Glauber dynamics of a soft Widom–Rowlinson mixture on the martini lattice

Every site of the martini lattice, a honeycomb with every second site replaced by a triangle (each triangle site has 2 triangle bonds and 1 linking bond; each lone site has 3 linking bonds) has a particle A or B, or none (0). A configuration's weight has a factor 1/2 per bond that joins A to B, 2 per particle on triangle sites and 3/2 per particle on lone sites. At rate 1 each site is redrawn given the rest. Bound the generator's least nonzero decay rate Δ, for all large periodic systems whose sides are multiples of 6 cells.

All bounds and ranges are rounded outwards (lower limits down, upper ones up). The percentage width comes from the printed bounds.

Dobrushin's bound. A one-site difference between two coupled copies heals at rate 1. It spreads to a neighbour no faster than its influence, the total variation by which it changes that neighbour's law. So Δ ≥ 1 − Σ influence. Throughout, outside neighbours are treated as independent, even if shared or adjacent, which only adds cases. A site's law, as one neighbour (the partner) changes, with one row for each value of its odds, up to symmetry:
other neighbours | odds A:0:B without the partner | odds if the partner is A, 0, B | influence
triangle site, triangle bond:
triangle A, linking B | 1:1:1 | 2:2:1, 1:1:1, 1:2:2 | 1/5
triangle 0, linking 0 | 2:1:2 | 2:1:1, 2:1:2, 1:1:2 | 1/4
triangle A, linking 0 | 2:1:1 | 4:2:1, 2:1:1, 1:1:1 | 5/21
triangle A, linking A | 4:2:1 | 8:4:1, 4:2:1, 2:2:1 | 14/65
triangle site, linking bond:
triangle AB | 1:1:1 | 2:2:1, 1:1:1, 1:2:2 | 1/5
triangle 00 | 2:1:2 | 2:1:1, 2:1:2, 1:1:2 | 1/4
triangle A0 | 2:1:1 | 4:2:1, 2:1:1, 1:1:1 | 5/21
triangle AA | 4:2:1 | 8:4:1, 4:2:1, 2:2:1 | 14/65
lone site, linking bond:
linking AB | 3:4:3 | 6:8:3, 3:4:3, 3:8:6 | 3/17
linking 00 | 3:2:3 | 6:4:3, 3:2:3, 3:4:6 | 3/13
linking A0 | 6:4:3 | 12:8:3, 6:4:3, 3:4:3 | 51/230
linking AA | 12:8:3 | 24:16:3, 12:8:3, 6:8:3 | 150/731
Here weighting triangle and lone sites 13:14 multiplies each term by the neighbour's weight over the site's, and 1 − max(2·1/4 + (14/13)·3/13, (39/14)·1/4) gives Δ ≥ 85/338.

Pairs. Minus the generator is a sum H of projectors hₓ = 1 − (conditional average over site x), which commute unless adjacent, so H² ≥ H + Σ{h,h′} over bonds. Also {h,h′} ≥ −c(th + h′/t) for any t > 0, with c the two sites' maximal correlation given the rest. The largest distinct values:
bond | their odds without each other | joint weights | c²
triangle | 2:1:1, 2:1:2 | [[4,2,2], [2,1,2], [1,1,2]] | 0.0538
triangle | 2:1:1, 1:1:2 | [[4,4,4], [2,2,4], [1,2,4]] | 0.0482
triangle | 1:1:1, 2:1:2 | [[2,1,1], [2,1,2], [1,1,2]] | 1/20
triangle | 2:1:2, 2:1:2 | [[4,2,2], [2,1,2], [2,2,4]] | 1/16
linking | 2:1:1, 3:2:3 | [[12,8,6], [6,4,6], [3,4,6]] | 0.0497
linking | 1:1:1, 3:2:3 | [[6,4,3], [6,4,6], [3,4,6]] | 3/65
linking | 2:1:2, 6:4:3 | [[12,8,3], [6,4,3], [6,8,6]] | 0.0492
linking | 2:1:2, 3:2:3 | [[6,4,3], [3,2,3], [3,4,6]] | 3/52
So c ≤ 1/4 on triangle bonds and 0.2402 on linking bonds. Then 1 − max(2·1/4 + 1·0.2402, 3·0.2402) gives Δ ≥ 0.2598.

The coefficient of h may depend on the other sites, which h leaves alone. An exact check shows {h,h′} + ah + a′h′ ≥ 0 with these a, listed by the site's odds without its partner, for partner A, 0, B:
triangle site, triangle bond: 4:2:1 → 0.22, 0.17, 0.21; 2:1:1 → 0.24, 0.19, 0.24; 2:1:2 → 0.27, 0.22, 0.27; 1:1:1 → 0.22, 0.18, 0.22; 1:1:2 → 0.24, 0.19, 0.24; 1:2:4 → 0.21, 0.17, 0.22
lone site, linking bond: 12:8:3 → 0.21, 0.16, 0.22; 6:4:3 → 0.24, 0.19, 0.24; 3:4:3 → 0.21, 0.17, 0.21; 3:2:3 → 0.27, 0.21, 0.27; 3:4:6 → 0.24, 0.19, 0.24; 3:8:12 → 0.22, 0.16, 0.21
triangle site, linking bond: 4:2:1 → 0.21, 0.17, 0.2; 2:1:1 → 0.24, 0.18, 0.22; 1:1:1 → 0.21, 0.17, 0.21; 2:1:2 → 0.25, 0.2, 0.25; 1:1:2 → 0.22, 0.18, 0.24; 1:2:4 → 0.2, 0.17, 0.21
Over its bonds, a site's a add up, for example, to 0.21 + 0.22 + 0.21 = 0.64 amid triangle AB, linking A (triangle); 0.19 + 0.27 + 0.18 = 0.64 amid triangle A0, linking 0 (triangle); 0.24 + 0.24 + 0.17 = 0.65 amid triangle AB, linking 0 (triangle); 0.18 + 0.24 + 0.22 = 0.64 amid triangle A0, linking B (triangle); 0.24 + 0.18 + 0.22 = 0.64 amid triangle 0B, linking A (triangle); 0.27 + 0.19 + 0.18 = 0.64 amid triangle 0B, linking 0 (triangle); 0.24 + 0.17 + 0.24 = 0.65 amid linking A0B (lone). The largest possible sum is 0.65, so Δ ≥ 0.35.

Clusters. A semidefinite program shares the products in H² among the bonds and the connected sets of k sites, so that each set's Σb{h,h′} + Σah is ≥ 0 for every boundary. Then Δ ≥ 1 − Σa, summed over the sets that contain a site.
k | shapes | boundary cases | Δ ≥ (each a constant) | Δ ≥ (each a depends on the neighbours) | unknowns in the latter | seconds
2 | 2 | 57 | 0.264 | 0.370 | 54 | 0.06
3 | 3 | 238 | 0.327 | 0.393 | 177 | 3
Without the positive products of non-neighbours, k = 3 gives 0.390.

Upper bound. Δ ≤ ⟨H²⟩/⟨H⟩ for any test function. Take Σεₓuₓ, with u = 1, 0, −1 on A, 0, B and ε of one sign. With dₓ = hₓuₓ, the ratio is 1 + 2Σ_bonds Re(ε*ε′)⟨dd′⟩/Σ_sites |ε|²⟨d²⟩. Each average lies between its extremes over all boundary conditions of a surrounding patch:
patch | ⟨d²⟩ triangle | ⟨d²⟩ lone | ⟨dd′⟩ triangle | ⟨dd′⟩ linking | Δ ≤
6 sites (0.02 s) | 0.58 to 0.597 | 0.529 to 0.557 | −0.123 to −0.115 | −0.112 to −0.104 | 0.441
10 sites (0.05 s) | 0.586 to 0.591 | 0.541 to 0.545 | −0.12 to −0.118 | −0.11 to −0.106 | 0.421
12 sites (0.3 s) | 0.587 to 0.591 | 0.541 to 0.545 | −0.12 to −0.118 | −0.1084 to −0.1075 | 0.417
Per cell, the last is 1 + (−6·0.118 − 6·0.1075)/(3·0.591 + 0.545). So 0.393 ≤ Δ ≤ 0.417, a width of 5.8% of the upper bound.